At which order in the interaction does each density-matrix bound fail? GeH₃⁺ with Ge–H at 2.2 Å, (6e, 7o)

The model geometry is planar D3h, with these bond lengths in Å: each Ge–H 1.53. From there Ge–H1, Ge–H2 and Ge–H3 are set to 2.2 Å, the pieces moving rigidly. H is the Coulomb Hamiltonian of 6 electrons in the 7 active orbitals of a ¹A₁ CASSCF/cc-pVDZ solution, with 14 inner orbitals (7 a₁, 1 a₂, 3 b₁, 3 b₂) kept full. The orbitals listed are the canonical Hartree–Fock orbitals of this H. This finite model is defined by its integrals in double precision, and its lower bounds say nothing about the continuum.

Orbitals (C2v labels; main atomic weights):
1 (a₁): σ(Ge–H); Ge 4s 82%, H 1s 18%
2 (a₁): σ(Ge–H1); Ge 4p 45%, H1 1s 36%
3 (b₂): σ(Ge–H2, Ge–H3); H2/H3 1s 54%, Ge 4p 45%
4 (a₁): σ*(Ge–H); H 1s 82%, Ge 4s 18%
5 (b₁): Ge 4pπ
6 (a₁): σ*(Ge–H1); Ge 4p 53%, H1 1s 31%
7 (b₂): σ*(Ge–H2, Ge–H3); Ge 4p 53%, H2/H3 1s 46%

The determinant Φ with occupations |2220000⟩ lies at −2076.5380 hartree. E is H's lowest singlet eigenvalue, in millihartree (mEh) from there, and −E will be called the correlation energy. Now let F be Φ's Fock operator and H(λ) = F + λ(H − F), with integrals again in double precision. E(λ) is its lowest singlet eigenvalue minus ⟨Φ|H(λ)|Φ⟩. How do the lower bounds on E(λ)/λ² depend on λ?

Energy bounds are rounded outwards (lower ones down, upper ones up). The gaps and percentages that follow come from the printed numbers.

⟨H⟩ is linear in the one- and two-electron density matrices (the moments), so its minimum under conditions that every state obeys is a lower bound, here certified in interval arithmetic. The minimizing moments are called the optimum. With annihilators a, occupations n = a†a and their total N, ⟨B†B⟩ ≥ 0 for any linear combination B of monomials aa (D), a†a† (Q) or a†a (G). For aaa (T1) or a†aa (T2), the three-electron terms cancel in ⟨B†B + BB†⟩ ≥ 0. The moments are spin-invariant, and obey the sum rules ⟨X(N − 6)⟩ = ⟨XS_z⟩ = 0 for X = 1 or a†a.

The orbital energies are −856, −608, −608, −230, −144, −28, −28 mEh. As λ → 0, E/λ² tends to the MP2 energy. In it, moving electrons i,j → a,b gives −c(x² + y² − xy)/Δ, with the repulsion integrals x = (i,a|j,b) and y = (i,b|j,a), the rise Δ in orbital energies, and c = 1, 2 or 4 orderings of the indices. The largest terms are:
2,2 → 4,4: (2,4|2,4) = 81, so −81²/756 = −8.7
3,3 → 4,4: (3,4|3,4) = 81, so −81²/756 = −8.7
2,3 → 4,7: (2,4|3,7) = 38 and (2,7|3,4) = 38, so −4×(38² + 38² − 38×38)/958 = −6.0
2,2 → 6,6: (2,6|2,6) = 82, so −82²/1160 = −5.8
3,3 → 7,7: (3,7|3,7) = 82, so −82²/1160 = −5.8
1,2 → 4,6: (1,4|2,6) = −47 and (1,6|2,4) = −22, so −4×(47² + 22² − 47×22)/1206 = −5.5
1,3 → 4,7: (1,4|3,7) = −47 and (1,7|3,4) = −22, so −4×(47² + 22² − 47×22)/1206 = −5.5
From unrounded integrals, all terms add up to −64.89 (uncertified).

Bounds on E/λ², from above by the numerically exact full-CI state Ψ, with each gap as a share of that correlation energy. Pauli caps each spin orbital at one electron, and – was not solved. At λ = 2, the lowest state is no longer one that resembles Φ.
λ | weight of Φ | upper | D+Pauli | DQ | DG | DQG | DQG+T1 | DQG+T1+T2
1/32 | 0.99994 | −65.81 | −18901 (28621%) | −184.7 (181%) | −76.41 (16%) | −75.02 (14%) | −68.18 (3.6%) | –
1/16 | 0.99973 | −66.77 | −9652 (14356%) | −185.6 (178%) | −77.56 (16%) | −76.12 (14%) | −69.13 (3.5%) | –
1/8 | 0.9989 | −68.7758 | −5022 (7202%) | −187.4 (172%) | −79.99 (16%) | −78.42 (14%) | −71.13 (3.4%) | −68.7774 (0.0023%)
1/4 | 0.9948 | −73.2103 | −2698 (3585%) | −191.7 (162%) | −85.39 (17%) | −83.52 (14%) | −75.62 (3.3%) | −73.2187 (0.011%)
1/2 | 0.9723 | −84.2814 | −1526 (1711%) | −203.8 (142%) | −99.08 (18%) | −96.36 (14%) | −87.37 (3.7%) | −84.3417 (0.072%)
1 | 0.773 | −121.850 | −942 (673%) | −344 (182%) | −146.1 (20%) | −139.87 (15%) | −129.80 (6.5%) | −122.578 (0.60%)
2 | 0.000 | −275.15 | −691 (151%) | −570 (107%) | −296.9 (7.9%) | −295.7 (7.5%) | −283.85 (3.2%) | −278.22 (1.1%)
−1/2 | 0.9893 | −53.2492 | −2044 (3739%) | −175.8 (230%) | −61.64 (16%) | −60.66 (14%) | −55.91 (5.0%) | −53.2702 (0.039%)
−1 | 0.969 | −45.4736 | −1240 (2627%) | −205.6 (352%) | −52.82 (16%) | −51.86 (14%) | −48.42 (6.5%) | −45.5449 (0.16%)
seconds at λ = 1 | – | – | 0.02 | 0.03 | 0.05 | 0.05 | 0.1 | 0.6

If a gap in E goes as λᵖ, then doubling λ multiplies the gap in E/λ² by 2ᵖ⁻².
conditions | λ | p
D+Pauli | 1/32 to 1/16 | 2 + log₂(9585.23/18835.19) = 1.0
DQ | 1/32 to 1/16 | 2 + log₂(118.83/118.89) = 2.0
DG | 1/32 to 1/16 | 2 + log₂(10.79/10.60) = 2.0
DQG | 1/32 to 1/16 | 2 + log₂(9.35/9.21) = 2.0
DQG+T1 | 1/32 to 1/16 | 2 + log₂(2.36/2.37) = 2.0
DQG+T1+T2 | 1/8 to 1/4 | 2 + log₂(0.0084/0.0016) = 4.4
To judge by these couplings: D+Pauli fails already at first order; DQ, DG, DQG and DQG+T1 get the second-order (MP2) term wrong; DQG+T1+T2 has an error that falls much faster than λ².

An eigenvalue is the least value of a condition's mean square over B with coefficients of norm 1. These are uncertified, like the moments below (– if above −10⁻⁵).
λ | 1/8 | 1/4 | 1/2 | 1 | 2 | −1/2 | −1
G at the DQ optimum | −0.013 | −0.052 | −0.20 | −1.2 | −1.5 | −0.16 | −0.54
T1 at the DQG optimum | −0.00018 | −0.00082 | −0.0039 | −0.023 | −0.14 | −0.0019 | −0.0059
T2 at the DQG optimum | −0.00027 | −0.0012 | −0.0055 | −0.033 | −0.17 | −0.0026 | −0.0076

At λ = 1/4, the DQ optimum violates G, for example on orbitals 4 [σ*(Ge–H)] and 6 [σ*(Ge–H1)]. Take B₁ = a†₆↓a₄↓ and B₂ = a†₄↑a₆↑.
rounded mean of | Ψ | DQ
B₁†B₁ = n₄↓(1−n₆↓) = n₄↓ − n₄↓n₆↓ | 0.0029 | 0.0008
B₂†B₂ = (1−n₄↑)n₆↑ = n₆↑ − n₄↑n₆↑ | 0.0010 | −0.0008
B₁†B₂ = a†₄↓a₆↓a†₄↑a₆↑ = a†₄↑a†₄↓a₆↓a₆↑ | 0.0008 | 0.0032
The last column's −0.0008 for B₂ is already impossible, and the cross term makes it worse. For B = B₁ − B₂, ⟨B†B⟩ = 0.0008 − 0.0008 − 2×0.0032 = −0.0064, against 0.0023 in Ψ.

At λ = 1/4, the DQG optimum violates T1, for example on orbitals 2 [σ(Ge–H1)], 3 [σ(Ge–H2, Ge–H3)] and 4 [σ*(Ge–H)]. For B = a₄↓a₃↑a₂↑ (braces are anticommutators), {B†, B} = n₂↑n₃↑n₄↓ + (1−n₂↑)(1−n₃↑)(1−n₄↓) = 1 − n₂↑ − n₃↑ − n₄↓ + n₂↑n₃↑ + n₂↑n₄↓ + n₃↑n₄↓ has the mean 0.0002 in Ψ, but −0.0004 in that optimum.

At λ = 1/4, the DQG optimum violates T2, for example on orbitals 2 [σ(Ge–H1)], 3 [σ(Ge–H2, Ge–H3)], 4 [σ*(Ge–H)] and 5 [Ge 4pπ]. Take B₁ = a†₅↓a₂↓a₂↑, B₂ = a†₅↓a₃↓a₃↑ and B₃ = a†₅↓a₄↓a₄↑.
rounded mean of | Ψ | DQG
{B₁†, B₁} = n₂↑n₂↓(1−n₅↓) + (1−n₂↑)(1−n₂↓)n₅↓ = n₅↓ + n₂↑n₂↓ − n₂↑n₅↓ − n₂↓n₅↓ | 0.9970 | 0.9974
{B₂†, B₂} = n₃↑n₃↓(1−n₅↓) + (1−n₃↑)(1−n₃↓)n₅↓ | 0.9970 | 0.9974
{B₃†, B₃} = n₄↑n₄↓(1−n₅↓) + (1−n₄↑)(1−n₄↓)n₅↓ | 0.0022 | 0.0018
{B₁†, B₂} = [(1−n₅↓) + n₅↓]a†₂↑a†₂↓a₃↓a₃↑ = a†₂↑a†₂↓a₃↓a₃↑ | 0.0009 | 0.0009
{B₁†, B₃} = [(1−n₅↓) + n₅↓]a†₂↑a†₂↓a₄↓a₄↑ = a†₂↑a†₂↓a₄↓a₄↑ | −0.0308 | −0.0329
{B₂†, B₃} = [(1−n₅↓) + n₅↓]a†₃↑a†₃↓a₄↓a₄↑ = a†₃↑a†₃↓a₄↓a₄↑ | −0.0308 | −0.0329
For B = B₁ + B₂ + 25B₃, the last column gives ⟨B†B + BB†⟩ = 0.9974 + 0.9974 + 625×0.0018 + 2×0.0009 − 50×0.0329 − 50×0.0329 = −0.1684, against 0.2908 in Ψ.

At λ = 2, the DQ optimum violates G, for example on orbitals 1 [σ(Ge–H)], 3 [σ(Ge–H2, Ge–H3)], 4 [σ*(Ge–H)] and 7 [σ*(Ge–H2, Ge–H3)]. Take B₁ = a†₇↑a₃↑ and B₂ = a†₁↑a₄↑.
rounded mean of | Ψ | DQ
B₁†B₁ = n₃↑(1−n₇↑) = n₃↑ − n₃↑n₇↑ | 0.299 | 0.134
B₂†B₂ = (1−n₁↑)n₄↑ = n₄↑ − n₁↑n₄↑ | 0.169 | 0.088
B₁†B₂ = a†₃↑a₇↑a†₁↑a₄↑ = a†₁↑a†₃↑a₇↑a₄↑ | 0.028 | 0.290
In the last column the cross term's size exceeds the Cauchy–Schwarz limit √(0.134×0.088) = 0.109. For B = B₁ − B₂, ⟨B†B⟩ = 0.134 + 0.088 − 2×0.290 = −0.358, against 0.412 in Ψ.

At λ = −1, the DG optimum violates Q, for example on orbitals 2 [σ(Ge–H1)], 3 [σ(Ge–H2, Ge–H3)] and 4 [σ*(Ge–H)]. Take B₁ = a†₄↑a†₄↓, B₂ = a†₃↑a†₃↓ and B₃ = a†₂↑a†₂↓.
rounded mean of | Ψ | DG
B₁†B₁ = (1−n₄↑)(1−n₄↓) = 1 − n₄↑ − n₄↓ + n₄↑n₄↓ | 0.980 | 0.983
B₂†B₂ = (1−n₃↑)(1−n₃↓) = 1 − n₃↑ − n₃↓ + n₃↑n₃↓ | 0.010 | 0.009
B₃†B₃ = (1−n₂↑)(1−n₂↓) = 1 − n₂↑ − n₂↓ + n₂↑n₂↓ | 0.010 | 0.009
B₁†B₂ = a₄↓a₄↑a†₃↑a†₃↓ = a†₃↑a†₃↓a₄↓a₄↑ | 0.072 | 0.076
B₁†B₃ = a₄↓a₄↑a†₂↑a†₂↓ = a†₂↑a†₂↓a₄↓a₄↑ | 0.072 | 0.076
B₂†B₃ = a₃↓a₃↑a†₂↑a†₂↓ = a†₂↑a†₂↓a₃↓a₃↑ | 0.006 | −0.004
For B = B₁ − 5B₂ − 5B₃, the last column gives ⟨B†B⟩ = 0.983 + 25×0.009 + 25×0.009 − 10×0.076 − 10×0.076 − 50×0.004 = −0.287, against 0.340 in Ψ.

The DQ gap is 9.2 times the DG gap with repulsion (λ = 1), and 22 times it with attraction (λ = −1).